Temple's bound for HeH₃⁴⁺ as a kite

Nuclei 1,2 (charge 1) are at height z = 0, 1.25 from the z axis, at azimuths 0° and 180°; nucleus 3 (charge 2) is at (0,0,3); nucleus 4 (charge 1) is at (0,0,−2). They are held fixed. An electron in ℝ³, at distances r₁, …, r₄ from them, has H = −½Δ − 1/r₁ − 1/r₂ − 2/r₃ − 1/r₄ in atomic units. We enclose its ground energy E from a trial function's mean ⟨H⟩ and variance σ².

Bounds are rounded outwards (lower ones down, upper ones up), and gaps come from the printed numbers. Each basis's ⟨H⟩ and Eckart's numerator are rounded up, and ρ and Eckart's denominator down.

The point group C₂v makes the sites within {1,2} equivalent. The distances, which the sums use unrounded, are
site | to 1 | to 2 | to 3 | to 4 | others' charge/distance, summed | ⟨H⟩ in its 1s orbital
1 | 0 | 2.5 | 3.25 | 2.36 | 1.44 | −1.91
3 | 3.25 | 3.25 | 0 | 5 | 0.815 | −2.82
4 | 2.36 | 2.36 | 5 | 0 | 1.25 | −1.72

The ground state has no node, so the group leaves it unchanged, and all trial functions below are invariant too. If ρ is at most the next level of that symmetry, then ⟨(H−E)(H−ρ)⟩ ≥ 0, so E ≥ ⟨H⟩ − σ²/(ρ − ⟨H⟩) once ⟨H⟩ < ρ. Birman–Schwinger with N Sturmian shells on each of the 4 sites and a bounded tail certifies these floors under the first three such levels:
N | lowest | second | third | time
2 | −4.51 | −2.82 | −2.69 | 10 ms
4 | −3.40 | −2.18 | −1.81 | 10 ms
6 | −3.06 | −2.13 | −1.66 | 30 ms
8 | −2.94 | −2.12 | −1.63 | 60 ms
12 | −2.87 | −2.11 | −1.61 | 0.6 s
15 | −2.847 | −2.103 | −1.606 | 2.9 s
So take ρ = −2.11.

As a first trial function u, add up
3e^(−0.4r₃²) + 10e^(−2r₃²) + 7e^(−12r₃²).
With T = −½Δ and V = T − H, normalized u has ⟨T⟩ = 1.846, ⟨V⟩ = 4.638, ‖Tu‖² = 12.53, 2⟨Tu,Vu⟩ = 36.17 and ⟨V²⟩ = 34.86. So ⟨H⟩ is in [−2.793, −2.792] and σ² = ‖Hu‖² − ⟨H⟩² ≈ 12.53 − 36.17 + 34.86 − 7.80, from unrounded integrals, is at most 3.42, which gives E ≥ −2.793 − 3.42/0.682 ≥ −7.81.

Now give each site Gaussians with exponents 0.1×2.5ʲ, j = 0–31 for s, 1–10 for p, 1–6 for d and 2–4 for f, and keep their combinations of that symmetry; the interval integrals take 2.8 s. Temple uses the Ritz vector, and Lehmann's bound is Temple's maximized over the basis, which grows in j or in angular momentum, whichever gives the smaller σ². The split is the percentage of σ² within 0.06 of a site, from 0.06 to 0.6, and beyond 0.6 (uncertified).
basis | size | ⟨H⟩ | σ² ≤ | split | Temple | Lehmann | its gap/(−E)
s, j≤3 | 12 | −2.647 | 4.04 | 40/53/7 | −10.18 | −7.85 | 184%
s, j≤6 | 21 | −2.812 | 2.88 | 88/12/<1 | −6.92 | −5.49 | 95%
s, j≤10 | 33 | −2.817 | 0.580 | 97/1/2 | −3.64 | −3.52 | 25%
s, j≤15 | 48 | −2.8172 | 0.0718 | 83/2/15 | −2.919 | −2.916 | 3.5%
s, j≤20 | 63 | −2.8172 | 0.0187 | 33/8/59 | −2.844 | −2.841 | 0.84%
sp, j≤20 | 103 | −2.82311 | 0.00745 | 80/2/18 | −2.8336 | −2.8331 | 0.35%
sp, j≤25 | 118 | −2.82311 | 0.00214 | 30/7/63 | −2.8262 | −2.8255 | 0.085%
spd, j≤25 | 160 | −2.82347 | 0.000787 | 78/4/18 | −2.8246 | −2.8245 | 0.036%
spd, j≤31 | 178 | −2.823478 | 0.000217 | 22/13/65 | −2.82379 | −2.82372 | 0.0086%
spdf, j≤31 | 202 | −2.823494 | 9.63×10⁻⁵ | 43/11/46 | −2.82363 | −2.82362 | 0.0045%
In the last row Temple's bound is 9.63×10⁻⁵/0.713 ≈ 0.00014 under ⟨H⟩, and beats the Sturmian floor −2.847.

Raising the top exponent from 954 to 93132 divides σ² by 8.1 and lifts Temple's bound by 0.72, while the unrounded ⟨H⟩ moves by 2×10⁻⁵. A missing cusp costs variance in proportion to (charge × ψ)² at the site. The best ψ has |ψ| = 0.020 at {1,2}, |ψ| = 1.6 at {3} and |ψ| = 0.0027 at {4}, which, counting every site, predicts shares of <1%, 100% and <1%; within 0.06 of the sites, the row s, j≤10 has <1%, 100% and <1%. In the row s, j≤6, Lehmann's vector cuts Temple's error, measured from −2.823494, 1.5-fold although only 68% of it is the wanted state; 27% is the last row's second Ritz state, at −2.10.

Leaving out some of the 202 functions moves the two unrounded bounds as follows:
left out | ⟨H⟩ rises by | Lehmann falls by
j>10 | 2.2×10⁻⁵ | 0.52
exponents up to 0.25 | 0.0029 | 0.0070
p | 0.0021 | 0.0067
d | 0.00031 | 0.00088
f | 1.6×10⁻⁵ | 9.7×10⁻⁵
those on {1,2} | 0.00026 | 0.00022
those on {3} | 0.68 | 1.1
those on {4} | 1.5×10⁻⁶ | 3.7×10⁻⁶

With ρ = −2.82 from N = 2, Temple's last gap would be 0.028 in place of 0.00014. Lehmann's method with two levels under ρ = −1.61 gives E ≥ −2.82357. Its floor for the second level of this symmetry, with the second Ritz value, puts that level in [−2.10098, −2.10076], which is [0.72251, 0.72281] above E. By Eckart's inequality, at most (⟨H⟩ − E)/(ρ − E) ≤ 7.6×10⁻⁵/0.713 ≤ 0.00011 of the last Ritz vector's squared norm lies outside the true state. Altogether −2.82357 ≤ E ≤ −2.823494.